What an optimal T2′ certificate looks like

Example 1: the molecule C₄H₈ClF (SMILES CCC(Cl)CF), in the valence orbitals of 6-31G

The molecule C₄H₈ClF (SMILES CCC(Cl)CF, with its heavy atoms numbered from the left). Its nuclei are fixed at these points, in Å:
C1 −0.159 1.5 −1.864
C2 0.415 1.138 −0.5
C3 −0.295 −0.052 0.13
Cl 0.014 −1.54 −0.815
C5 0.179 −0.326 1.553
F −0.174 0.721 2.365
H7 0.375 2.349 −2.281
H8 −0.065 0.662 −2.55
H9 −1.211 1.762 −1.78
H10 1.479 0.912 −0.594
H11 0.305 1.983 0.183
H12 −1.378 0.1 0.125
H13 1.269 −0.416 1.597
H14 −0.291 −1.224 1.965
We keep 38 electrons in 32 localized RHF/6-31G valence orbitals, freeze 20 core electrons and leave out everything beyond the span of the intrinsic atomic orbitals (built on a minimal ANO-RCC basis). Filled in Hartree–Fock: 1 = σ(C1–C2), 2 = σ(C1–H7), 3 = σ(C1–H8), 4 = σ(C1–H9), 5 = σ(C2–C3), 6 = σ(C2–H10), 7 = σ(C2–H11), 8 = σ(C3–Cl), 9 = σ(C3–C5), 10 = σ(C3–H12), 11 = s(Cl), 12 = p(Cl), 13 = p′(Cl), 14 = σ(C5–F), 15 = σ(C5–H13), 16 = σ(C5–H14), 17 = s(F), 18 = p(F), 19 = p′(F). Empty: 20 = σ*(C1–C2), 21 = σ*(C1–H7), 22 = σ*(C1–H8), 23 = σ*(C1–H9), 24 = σ*(C2–C3), 25 = σ*(C2–H10), 26 = σ*(C2–H11), 27 = σ*(C3–Cl), 28 = σ*(C3–C5), 29 = σ*(C3–H12), 30 = σ*(C5–F), 31 = σ*(C5–H13), 32 = σ*(C5–H14).

H is the Hamiltonian in these orbitals, defined by its integrals rounded to doubles, and E₀ is its lowest singlet energy, in this finite basis and not the continuum. Energies are in millihartree, measured from the Hartree–Fock energy, rounded to −714.93603 hartree. Hartree–Fock means the solution that our iterations reach, which need not be the lowest. Bounds are proved, rounding errors included, and other numbers are only computed. The bounds are rounded outwards, and the windows between them come from the printed numbers. A solve can stop short of its optimum, usually by under 0.1 millihartree, so two solves of the same program can differ slightly.

A lower bound L comes from a semidefinite program that writes H − L as a sum of squares, plus terms that vanish at this electron number and spin. The P, Q and G conditions supply the squares O†O in which O is a sum of terms a_p a_q (P), of terms a†_p a†_q (Q), or of terms a†_p a_q and a constant (G). The T2′ condition supplies (C + u)†(C + u) + (C + v)(C + v)†, whose three-body parts cancel. Here C is a sum of cubic terms a†_p a_q a_r, and u and v are sums of single annihilators. We use the doublet part of T2′, in which C has spin ½ and is a sum of terms E_pq a_r, where E_pq = a†_p↑ a_q↑ + a†_p↓ a_q↓. The dual program minimizes the energy over one- and two-electron density matrices that give the vanishing terms a zero mean and no allowed square a negative one. No real state need have these relaxed density matrices. A square's mean is a quadratic form in its coefficients, so each condition says that this form's matrix has no negative eigenvalue. To write it, we normal-order the terms with respect to Hartree–Fock, and count distinct products of spin-orbital operators as orthonormal.

An upper bound comes from a trial state, for which we try two or more choices of orbitals and starting point, suggested by a rough solve with T2′, and keep the most promising. Apart from the bound, we compute the state's second-order perturbation correction, from a random sample of its terms if there are too many to sum. After the rough solve, each solve starts near the trial state's density matrices or from an earlier solution, so a relaxed value that hardly affects the lower bound can stay too close to the trial state's.

A selected-CI trial state of about 1 million determinants in localized orbitals gives E₀ ≤ −293.5, and second-order perturbation theory would lower its energy by 2.0. P, Q and G give E₀ ≥ −405.2, so the window between the bounds is 111.7 wide. Adding T2′ gives E₀ ≥ −298.0, a window of 4.5.

Where the energy is. The pair energy of two occupied orbitals is the mean of the terms of H that move an electron from each into the empty orbitals.
pair (a selection) | in the trial state | relaxed, with P, Q and G | relaxed, with T2′ too
2,2: σ(C1–H7), σ(C1–H7) | −14.8 | −18.5 | −14.9
5,5: σ(C2–C3), σ(C2–C3) | −13.5 | −18.6 | −13.7
6,6: σ(C2–H10), σ(C2–H10) | −14.9 | −19.0 | −15.0
9,9: σ(C3–C5), σ(C3–C5) | −14.0 | −19.2 | −14.2
10,10: σ(C3–H12), σ(C3–H12) | −15.1 | −19.6 | −15.3
15,15: σ(C5–H13), σ(C5–H13) | −15.4 | −19.5 | −15.5
16,16: σ(C5–H14), σ(C5–H14) | −15.4 | −19.5 | −15.6

Where the slack is. The certificate isn't unique, since a conserved quantity such as N̂ times an annihilator can be moved between C and u and v. We move all of those out of C, which makes its coefficients traceless. A block's weight is the sum of its squared coefficients, its rank counts its orthogonal squares that weigh over 1 millihartree, and its slack is the mean of its squares in the trial state. The slacks add up to the window, apart from rounding. A spin multiplet of squares counts once in the rank, and in full in the weight. With T2′, the ranks can depend on how many squares our solver starts with, and need not be what the optimum requires. With P, Q and G alone:
block | rank | weight | slack
singlet P | 45 | 1500 | 3.84
triplet P | 11 | 3300 | 5.06
singlet Q | 144 | 12000 | 9.71
triplet Q | 73 | 16000 | 6.96
singlet G | 222 | 33000 | 67.46
triplet G | 130 | 12000 | 18.53
With T2′:
block | rank | weight | slack
singlet P | 16 | 1000 | 0.08
triplet P | 0 | under 1 | 0.00
singlet Q | 41 | 7500 | 0.11
triplet Q | 26 | 6600 | 0.01
singlet G | 19 | 2300 | 0.57
triplet G | 21 | 470 | 0.01
T2′ | 34 | 35000 | 3.60

Dressed annihilators. The Hartree–Fock state is annihilated by a_s if s is empty and by a†_s if s is filled. So call a_s the leading term of s, in u if s is empty and in v if it is filled. Let Z be the Gram matrix of the T2′ squares' coefficients, shared equally between the two spins, and let W be its block on the leading terms. Column s of Z W⁻¹ defines a square τ_s with the coefficient 1 on the leading term of s and 0 on the other leading terms. With no repulsion, W could be f − μ on the empty orbitals and μ − f on the filled ones, for the Fock matrix f and a Fermi level μ. The table compares them. It then gives, in thousandths, the trial state's mean of the leading term's square alone (n_s or 1 − n_s, for one spin), its mean of τ_s, and the mean of τ_s at the relaxed density matrices of P, Q and G, where a negative value is a violation. We start the solver with each W_ss near |f_ss − μ|. We stop it once the bound has settled, so a W_ss that hardly affects the bound can still be well off its optimal value.
orbital | f_ss | W_ss | leading term alone | τ_s | τ_s, relaxed
1 σ(C1–C2) | −712 | 402 | 12.4 | 0.22 | −8.1
2 σ(C1–H7) | −659 | 389 | 11.0 | 0.12 | −4.0
3 σ(C1–H8) | −657 | 379 | 11.0 | 0.11 | −3.8
4 σ(C1–H9) | −660 | 383 | 11.0 | 0.11 | −3.9
5 σ(C2–C3) | −756 | 426 | 13.0 | 0.25 | −9.5
6 σ(C2–H10) | −672 | 385 | 11.5 | 0.15 | −5.1
7 σ(C2–H11) | −674 | 387 | 11.6 | 0.16 | −5.7
8 σ(C3–Cl) | −757 | 473 | 14.6 | 0.17 | −3.9
9 σ(C3–C5) | −788 | 457 | 12.9 | 0.24 | −9.0
10 σ(C3–H12) | −719 | 422 | 11.9 | 0.16 | −5.7
11 s(Cl) | −934 | 633 | 1.8 | 0.05 | −0.3
12 p(Cl) | −468 | 207 | 0.6 | 0.07 | 0.0
13 p′(Cl) | −466 | 198 | 0.4 | 0.07 | 0.1
14 σ(C5–F) | −1097 | 739 | 11.4 | 0.11 | −2.2
15 σ(C5–H13) | −718 | 426 | 11.5 | 0.13 | −4.5
16 σ(C5–H14) | −717 | 430 | 11.5 | 0.13 | −4.5
17 s(F) | −1226 | 849 | 1.5 | 0.04 | −0.3
18 p(F) | −642 | 294 | 1.1 | 0.07 | 0.2
19 p′(F) | −641 | 287 | 0.8 | 0.06 | 0.3
20 σ*(C1–C2) | 608 | 483 | 12.5 | 0.19 | −7.0
21 σ*(C1–H7) | 642 | 548 | 10.9 | 0.10 | −3.7
22 σ*(C1–H8) | 646 | 550 | 10.9 | 0.10 | −4.0
23 σ*(C1–H9) | 640 | 544 | 10.9 | 0.10 | −3.9
24 σ*(C2–C3) | 591 | 456 | 13.2 | 0.24 | −8.7
25 σ*(C2–H10) | 631 | 526 | 11.3 | 0.13 | −4.5
26 σ*(C2–H11) | 630 | 523 | 11.3 | 0.14 | −4.4
27 σ*(C3–Cl) | 297 | 206 | 17.6 | 0.31 | −6.9
28 σ*(C3–C5) | 563 | 435 | 13.6 | 0.25 | −8.6
29 σ*(C3–H12) | 594 | 489 | 11.7 | 0.15 | −4.9
30 σ*(C5–F) | 465 | 348 | 14.0 | 0.19 | −6.3
31 σ*(C5–H13) | 594 | 499 | 11.6 | 0.13 | −4.5
32 σ*(C5–H14) | 595 | 503 | 11.6 | 0.14 | −4.4

Off the diagonal:
orbitals (a selection) | f_st | W_st
14,17 (occupied) | −418 | 354
8,11 (occupied) | −237 | 194
9,10 (occupied) | −108 | 98
5,9 (occupied) | −107 | 95
27,30 (empty) | 64 | 54
26,27 (empty) | 54 | 45
24,31 (empty) | 39 | 35
20,28 (empty) | −39 | −34

Double excitations. If the state has the amplitude t on the excitation i↑ j↓ → a↑ b↓, then to first order τ_a needs the term −t E_bj a_i and τ_i the term t E_jb a_a, in order to vanish on it. First-order perturbation theory with the diagonal of f gives t = −(ai|bj)/Δ, where Δ = f_aa + f_bb − f_ii − f_jj. The trial state's counterpart is ⟨a†_a↑ a†_b↓ a_j↓ a_i↑⟩.
i,j → a,b (a selection) | (ai|bj) | Δ | first-order t | trial state | coefficient in τ_a | in τ_i
1,1 → 20,20: σ(C1–C2), σ(C1–C2) → σ*(C1–C2), σ*(C1–C2) | 152 | 2640 | −0.058 | −0.082 | 0.073 | −0.073
1,5 → 20,24: σ(C1–C2), σ(C2–C3) → σ*(C1–C2), σ*(C2–C3) | −42 | 2667 | 0.016 | 0.020 | −0.019 | 0.019
2,2 → 21,21: σ(C1–H7), σ(C1–H7) → σ*(C1–H7), σ*(C1–H7) | 158 | 2602 | −0.061 | −0.090 | 0.076 | −0.072
3,3 → 22,22: σ(C1–H8), σ(C1–H8) → σ*(C1–H8), σ*(C1–H8) | 158 | 2606 | −0.061 | −0.090 | 0.076 | −0.075
5,5 → 24,24: σ(C2–C3), σ(C2–C3) → σ*(C2–C3), σ*(C2–C3) | 153 | 2694 | −0.057 | −0.080 | 0.072 | −0.074
5,8 → 24,27: σ(C2–C3), σ(C3–Cl) → σ*(C2–C3), σ*(C3–Cl) | −45 | 2401 | 0.019 | 0.022 | −0.021 | 0.021
5,9 → 24,28: σ(C2–C3), σ(C3–C5) → σ*(C2–C3), σ*(C3–C5) | −43 | 2698 | 0.016 | 0.020 | −0.019 | 0.019
8,8 → 27,27: σ(C3–Cl), σ(C3–Cl) → σ*(C3–Cl), σ*(C3–Cl) | 134 | 2108 | −0.064 | −0.097 | 0.074 | −0.093
8,10 → 27,29: σ(C3–Cl), σ(C3–H12) → σ*(C3–Cl), σ*(C3–H12) | 45 | 2367 | −0.019 | −0.021 | 0.016 | −0.021
8,11 → 27,27: σ(C3–Cl), s(Cl) → σ*(C3–Cl), σ*(C3–Cl) | −15 | 2285 | 0.007 | 0.024 | −0.021 | 0.028
9,9 → 28,28: σ(C3–C5), σ(C3–C5) → σ*(C3–C5), σ*(C3–C5) | 155 | 2702 | −0.057 | −0.081 | 0.073 | −0.076
9,16 → 28,32: σ(C3–C5), σ(C5–H14) → σ*(C3–C5), σ*(C5–H14) | −43 | 2663 | 0.016 | 0.019 | −0.019 | 0.019
11,11 → 27,27: s(Cl), s(Cl) → σ*(C3–Cl), σ*(C3–Cl) | 44 | 2462 | −0.018 | −0.022 | 0.016 | −0.032
14,14 → 30,30: σ(C5–F), σ(C5–F) → σ*(C5–F), σ*(C5–F) | 184 | 3124 | −0.059 | −0.088 | 0.058 | −0.090
14,17 → 30,30: σ(C5–F), s(F) → σ*(C5–F), σ*(C5–F) | −13 | 3253 | 0.004 | 0.023 | −0.019 | 0.012
16,16 → 32,32: σ(C5–H14), σ(C5–H14) → σ*(C5–H14), σ*(C5–H14) | 160 | 2624 | −0.061 | −0.091 | 0.076 | −0.077

Other terms. These are the largest coefficients of E_pq a_r in some of the τ_s. Before each we give the integral (sr|pq), to which its product with a†_s contributes.

τ_9, led by σ(C3–C5):
p,q,r | (sr|pq) | coefficient
30,30,28: σ*(C5–F), σ*(C5–F), σ*(C3–C5) | −111 | 0.14
31,31,28: σ*(C5–H13), σ*(C5–H13), σ*(C3–C5) | −100 | 0.13
15,15,28: σ(C5–H13), σ(C5–H13), σ*(C3–C5) | −97 | 0.13
32,32,28: σ*(C5–H14), σ*(C5–H14), σ*(C3–C5) | −101 | 0.13
16,16,28: σ(C5–H14), σ(C5–H14), σ*(C3–C5) | −97 | 0.13
14,14,28: σ(C5–F), σ(C5–F), σ*(C3–C5) | −87 | 0.12
19,19,28: p′(F), p′(F), σ*(C3–C5) | −46 | 0.10
28,28,9: σ*(C3–C5), σ*(C3–C5), σ(C3–C5) | 632 | −0.10

τ_20, led by σ*(C1–C2):
p,q,r | (sr|pq) | coefficient
23,23,1: σ*(C1–H9), σ*(C1–H9), σ(C1–C2) | 101 | 0.10
21,21,1: σ*(C1–H7), σ*(C1–H7), σ(C1–C2) | 101 | 0.10
22,22,1: σ*(C1–H8), σ*(C1–H8), σ(C1–C2) | 100 | 0.10
3,3,1: σ(C1–H8), σ(C1–H8), σ(C1–C2) | 96 | 0.10
4,4,1: σ(C1–H9), σ(C1–H9), σ(C1–C2) | 95 | 0.10
2,2,1: σ(C1–H7), σ(C1–H7), σ(C1–C2) | 95 | 0.10
1,1,20: σ(C1–C2), σ(C1–C2), σ*(C1–C2) | 622 | 0.09
20,1,1: σ*(C1–C2), σ(C1–C2), σ(C1–C2) | 152 | 0.07

τ_27, led by σ*(C3–Cl):
p,q,r | (sr|pq) | coefficient
11,11,27: s(Cl), s(Cl), σ*(C3–Cl) | 379 | 0.28
13,13,27: p′(Cl), p′(Cl), σ*(C3–Cl) | 378 | 0.26
12,12,27: p(Cl), p(Cl), σ*(C3–Cl) | 378 | 0.25
8,8,27: σ(C3–Cl), σ(C3–Cl), σ*(C3–Cl) | 523 | 0.22
12,12,8: p(Cl), p(Cl), σ(C3–Cl) | −93 | −0.12
27,27,27: σ*(C3–Cl), σ*(C3–Cl), σ*(C3–Cl) | 537 | 0.12
11,11,8: s(Cl), s(Cl), σ(C3–Cl) | −115 | −0.11
13,13,8: p′(Cl), p′(Cl), σ(C3–Cl) | −93 | −0.11

How the squares rebuild H. The term a†_s↑ a†_p↓ a_q↓ a_r↑ has the coefficient (sr|pq) in H. The T2′ squares supply it through products of a cubic term with a single operator from u or v, which can carry any of the four indices, and through products of two cubic terms. Up to rounding, the parts in each row add up to the integral.
integral (a selection) | value | single s | single r | single p | single q | two cubic terms | P | Q and G
(1,7|20,26) | −16 | −6 | −2 | −6 | −2 | 1 | 0 | 0
(5,27|24,27) | −22 | −10 | −5 | 0 | −4 | −2 | −1 | 0
(8,11|27,11) | −36 | 2 | −15 | −2 | −20 | 0 | 0 | −1
(9,30|28,30) | −23 | −9 | −7 | 0 | −5 | −1 | −1 | 0
(14,17|30,17) | −32 | 1 | −1 | −8 | −9 | 2 | 0 | −18
(14,30|14,30) | 184 | 58 | 20 | 58 | 20 | 6 | 2 | 18
(16,32|16,32) | 160 | 31 | 38 | 31 | 38 | −18 | 10 | 30
(17,18|17,18) | 143 | 24 | 3 | 24 | 3 | 2 | 0 | 88
(17,19|17,19) | 144 | 21 | 6 | 21 | 6 | 3 | 0 | 88
(28,30|28,30) | 28 | 1 | 1 | 1 | 1 | −3 | 26 | 1
(30,31|30,31) | 26 | 0 | −7 | 0 | −7 | −2 | 40 | 1

Example 2: chlorofluoromethane with its C–H5 bond stretched to 1.25 Å, in 6-31G

The definitions and methods carry over from above, with every symbol now referring to this example.

Chlorofluoromethane (CH₂ClF, SMILES FCCl), with its C–H5 bond stretched from 1.09 to 1.25 Å. Its nuclei are fixed at these points, in Å:
F 0.013 0.429 −1.482
C −0.034 −0.565 −0.571
Cl 0.005 0.113 1.071
H4 −0.973 −1.109 −0.705
H5 0.972 −1.291 −0.73
We keep 20 electrons in 28 localized RHF/6-31G orbitals, and freeze 14 core electrons. Filled in Hartree–Fock: 1 = s(F), 2 = p(F), 3 = p′(F), 4 = σ(F–C), 5 = σ(C–Cl), 6 = σ(C–H4), 7 = σ(C–H5), 8 = s(Cl), 9 = p(Cl), 10 = p′(Cl). Empty: 11 = σ*(F–C), 12 = σ*(C–Cl), 13 = σ*(C–H4), 14 = σ*(C–H5). Outer (empty, and beyond the valence shells): 15–18 = s, px, py, pz on F; 19–22 = s, px, py, pz on C; 23–26 = s, px, py, pz on Cl; 27 = s on H4; 28 = s on H5.

Energies are in millihartree, measured from the Hartree–Fock energy, rounded to −597.84893 hartree.

A selected-CI trial state of about 1 million determinants in localized orbitals gives E₀ ≤ −279.4, and second-order perturbation theory would lower its energy by 3.4. P, Q and G give E₀ ≥ −353.1, so the window between the bounds is 73.7 wide. Adding T2′ gives E₀ ≥ −284.4, a window of 5.0.

Where the energy is.
pair (a selection) | in the trial state | relaxed, with P, Q and G | relaxed, with T2′ too
1,2: s(F), p(F) | −12.7 | −16.1 | −13.0
1,3: s(F), p′(F) | −12.4 | −15.8 | −12.7
2,2: p(F), p(F) | −10.0 | −12.2 | −10.3
2,3: p(F), p′(F) | −16.6 | −17.7 | −17.0
2,4: p(F), σ(F–C) | −17.6 | −20.6 | −18.0
3,4: p′(F), σ(F–C) | −16.6 | −19.2 | −16.9
4,4: σ(F–C), σ(F–C) | −19.2 | −23.5 | −19.4
5,5: σ(C–Cl), σ(C–Cl) | −14.9 | −18.4 | −15.2
6,6: σ(C–H4), σ(C–H4) | −18.7 | −24.7 | −19.0
7,7: σ(C–H5), σ(C–H5) | −22.5 | −27.9 | −22.9

Where the slack is. With P, Q and G alone:
block | rank | weight | slack
singlet P | 156 | 9200 | 5.39
triplet P | 109 | 25000 | 7.94
singlet Q | 36 | 3500 | 5.30
triplet Q | 13 | 1200 | 1.87
singlet G | 188 | 36000 | 40.60
triplet G | 117 | 14000 | 12.51
With T2′:
block | rank | weight | slack
singlet P | 57 | 4200 | 0.06
triplet P | 40 | 2700 | 0.01
singlet Q | 7 | 560 | 0.04
triplet Q | 0 | under 1 | 0.00
singlet G | 19 | 2300 | 0.70
triplet G | 15 | 400 | 0.00
T2′ | 29 | 42000 | 4.07

Dressed annihilators.
orbital (a selection) | f_ss | W_ss | leading term alone | τ_s | τ_s, relaxed
1 s(F) | −1250 | 840 | 6.6 | 0.18 | −3.2
2 p(F) | −672 | 300 | 9.7 | 0.31 | −1.2
3 p′(F) | −670 | 288 | 8.8 | 0.25 | −0.3
4 σ(F–C) | −1154 | 777 | 15.5 | 0.27 | −6.1
5 σ(C–Cl) | −799 | 504 | 18.7 | 0.34 | −8.5
6 σ(C–H4) | −780 | 471 | 14.0 | 0.29 | −7.5
7 σ(C–H5) | −699 | 407 | 19.5 | 0.33 | −8.3
8 s(Cl) | −950 | 669 | 6.1 | 0.16 | −4.4
9 p(Cl) | −484 | 222 | 7.1 | 0.27 | −2.0
10 p′(Cl) | −480 | 214 | 6.3 | 0.20 | −1.0
11 σ*(F–C) | 439 | 266 | 16.5 | 0.36 | −7.7
12 σ*(C–Cl) | 255 | 140 | 21.6 | 0.49 | −9.4
13 σ*(C–H4) | 547 | 412 | 11.6 | 0.20 | −4.0
14 σ*(C–H5) | 402 | 282 | 18.1 | 0.28 | −5.3
15 outer s(F) | 2173 | 1955 | 3.4 | 0.05 | −1.1
16 outer px(F) | 1587 | 1383 | 6.7 | 0.07 | −1.0
19 outer s(C) | 1217 | 1076 | 0.9 | 0.05 | −0.5
20 outer px(C) | 841 | 738 | 2.3 | 0.08 | −1.5
23 outer s(Cl) | 615 | 540 | 3.6 | 0.09 | −1.2
24 outer px(Cl) | 642 | 577 | 4.9 | 0.08 | −1.1
27 outer s(H4) | 841 | 729 | 1.1 | 0.05 | 0.0

Off the diagonal:
orbitals (a selection) | f_st | W_st
1,4 (occupied) | −420 | 368
5,8 (occupied) | −236 | 207
4,6 (occupied) | −110 | 96
5,6 (occupied) | −108 | 94
13,27 (empty) | 391 | 327
14,28 (empty) | 318 | 261
15,17 (empty) | −222 | −211
11,15 (empty) | −201 | −182

Double excitations.
i,j → a,b (a selection) | (ai|bj) | Δ | first-order t | trial state | coefficient in τ_a | in τ_i
1,3 → 15,16: s(F), p′(F) → outer s(F), outer px(F) | 115 | 5680 | −0.020 | −0.022 | 0.021 | −0.018
2,2 → 17,17: p(F), p(F) → outer py(F), outer py(F) | 89 | 4668 | −0.019 | −0.021 | 0.022 | −0.017
2,2 → 18,18: p(F), p(F) → outer pz(F), outer pz(F) | 101 | 4622 | −0.022 | −0.024 | 0.025 | −0.018
3,2 → 16,17: p′(F), p(F) → outer px(F), outer py(F) | 92 | 4591 | −0.020 | −0.020 | 0.021 | −0.017
3,2 → 16,18: p′(F), p(F) → outer px(F), outer pz(F) | 99 | 4568 | −0.022 | −0.022 | 0.022 | −0.019
3,3 → 16,16: p′(F), p′(F) → outer px(F), outer px(F) | 174 | 4514 | −0.039 | −0.042 | 0.043 | −0.036
4,3 → 11,16: σ(F–C), p′(F) → σ*(F–C), outer px(F) | −106 | 3850 | 0.028 | 0.026 | −0.024 | 0.027
4,4 → 11,11: σ(F–C), σ(F–C) → σ*(F–C), σ*(F–C) | 185 | 3186 | −0.058 | −0.072 | 0.064 | −0.075
5,5 → 12,12: σ(C–Cl), σ(C–Cl) → σ*(C–Cl), σ*(C–Cl) | 138 | 2108 | −0.065 | −0.091 | 0.087 | −0.092
5,6 → 12,13: σ(C–Cl), σ(C–H4) → σ*(C–Cl), σ*(C–H4) | 45 | 2381 | −0.019 | −0.021 | 0.023 | −0.022
5,7 → 12,14: σ(C–Cl), σ(C–H5) → σ*(C–Cl), σ*(C–H5) | 47 | 2155 | −0.022 | −0.024 | 0.026 | −0.025
5,8 → 12,12: σ(C–Cl), s(Cl) → σ*(C–Cl), σ*(C–Cl) | −16 | 2259 | 0.007 | 0.024 | −0.025 | 0.025
6,6 → 13,13: σ(C–H4), σ(C–H4) → σ*(C–H4), σ*(C–H4) | 159 | 2654 | −0.060 | −0.082 | 0.074 | −0.069
6,6 → 27,27: σ(C–H4), σ(C–H4) → outer s(H4), outer s(H4) | 71 | 3242 | −0.022 | −0.024 | 0.020 | −0.019
7,7 → 14,14: σ(C–H5), σ(C–H5) → σ*(C–H5), σ*(C–H5) | 162 | 2202 | −0.074 | −0.108 | 0.096 | −0.094
7,7 → 28,28: σ(C–H5), σ(C–H5) → outer s(H5), outer s(H5) | 69 | 3118 | −0.022 | −0.023 | 0.020 | −0.018
8,8 → 12,12: s(Cl), s(Cl) → σ*(C–Cl), σ*(C–Cl) | 48 | 2410 | −0.020 | −0.024 | 0.021 | −0.031
8,10 → 23,24: s(Cl), p′(Cl) → outer s(Cl), outer px(Cl) | 48 | 2687 | −0.018 | −0.021 | 0.021 | −0.016
9,9 → 25,25: p(Cl), p(Cl) → outer py(Cl), outer py(Cl) | 61 | 2254 | −0.027 | −0.032 | 0.033 | −0.022
10,9 → 24,25: p′(Cl), p(Cl) → outer px(Cl), outer py(Cl) | 49 | 2249 | −0.022 | −0.024 | 0.025 | −0.019
10,10 → 24,24: p′(Cl), p′(Cl) → outer px(Cl), outer px(Cl) | 71 | 2244 | −0.032 | −0.038 | 0.039 | −0.029

Other terms.

τ_6, led by σ(C–H4):
p,q,r | (sr|pq) | coefficient
27,27,6: outer s(H4), outer s(H4), σ(C–H4) | 491 | −0.19
27,13,27: outer s(H4), σ*(C–H4), outer s(H4) | −72 | 0.17
27,27,13: outer s(H4), outer s(H4), σ*(C–H4) | −110 | 0.17
13,13,6: σ*(C–H4), σ*(C–H4), σ(C–H4) | 643 | −0.16
27,13,13: outer s(H4), σ*(C–H4), σ*(C–H4) | −30 | 0.12
6,6,6: σ(C–H4), σ(C–H4), σ(C–H4) | 710 | −0.11
13,27,6: σ*(C–H4), outer s(H4), σ(C–H4) | 131 | −0.08
13,6,13: σ*(C–H4), σ(C–H4), σ*(C–H4) | 159 | −0.07

τ_13, led by σ*(C–H4):
p,q,r | (sr|pq) | coefficient
6,6,13: σ(C–H4), σ(C–H4), σ*(C–H4) | 643 | 0.08
13,6,6: σ*(C–H4), σ(C–H4), σ(C–H4) | 159 | 0.07
27,27,6: outer s(H4), outer s(H4), σ(C–H4) | −110 | −0.06
27,27,13: outer s(H4), outer s(H4), σ*(C–H4) | 490 | 0.06
20,13,13: outer px(C), σ*(C–H4), σ*(C–H4) | 50 | 0.06
13,6,13: σ*(C–H4), σ(C–H4), σ*(C–H4) | −15 | −0.04
13,13,6: σ*(C–H4), σ*(C–H4), σ(C–H4) | −15 | −0.04
1,1,3: s(F), s(F), p′(F) | 54 | 0.04

How the squares rebuild H.
integral (a selection) | value | single s | single r | single p | single q | two cubic terms | P | Q and G
(1,2|1,2) | 144 | 33 | 12 | 33 | 12 | −2 | 0 | 55
(1,2|15,18) | 74 | 24 | 12 | 6 | 26 | 6 | 0 | 0
(1,3|1,3) | 145 | 38 | 15 | 38 | 15 | −2 | 0 | 42
(1,3|1,16) | −38 | −9 | −2 | −7 | −19 | 1 | 0 | −2
(1,3|15,16) | 102 | 34 | 16 | 8 | 34 | 10 | 0 | 0
(3,16|3,16) | 174 | 11 | 59 | 11 | 59 | −5 | 0 | 38
(4,11|4,11) | 185 | 51 | 21 | 51 | 21 | 10 | 1 | 28
(4,11|15,11) | −72 | −32 | −3 | −16 | 3 | −7 | 0 | −17
(6,27|13,27) | −72 | −14 | −20 | 1 | −24 | 3 | −17 | −1
(14,28|14,28) | 87 | −1 | −15 | −1 | −15 | −9 | 129 | 0
(15,16|15,16) | 92 | 8 | 28 | 8 | 28 | 12 | 8 | 0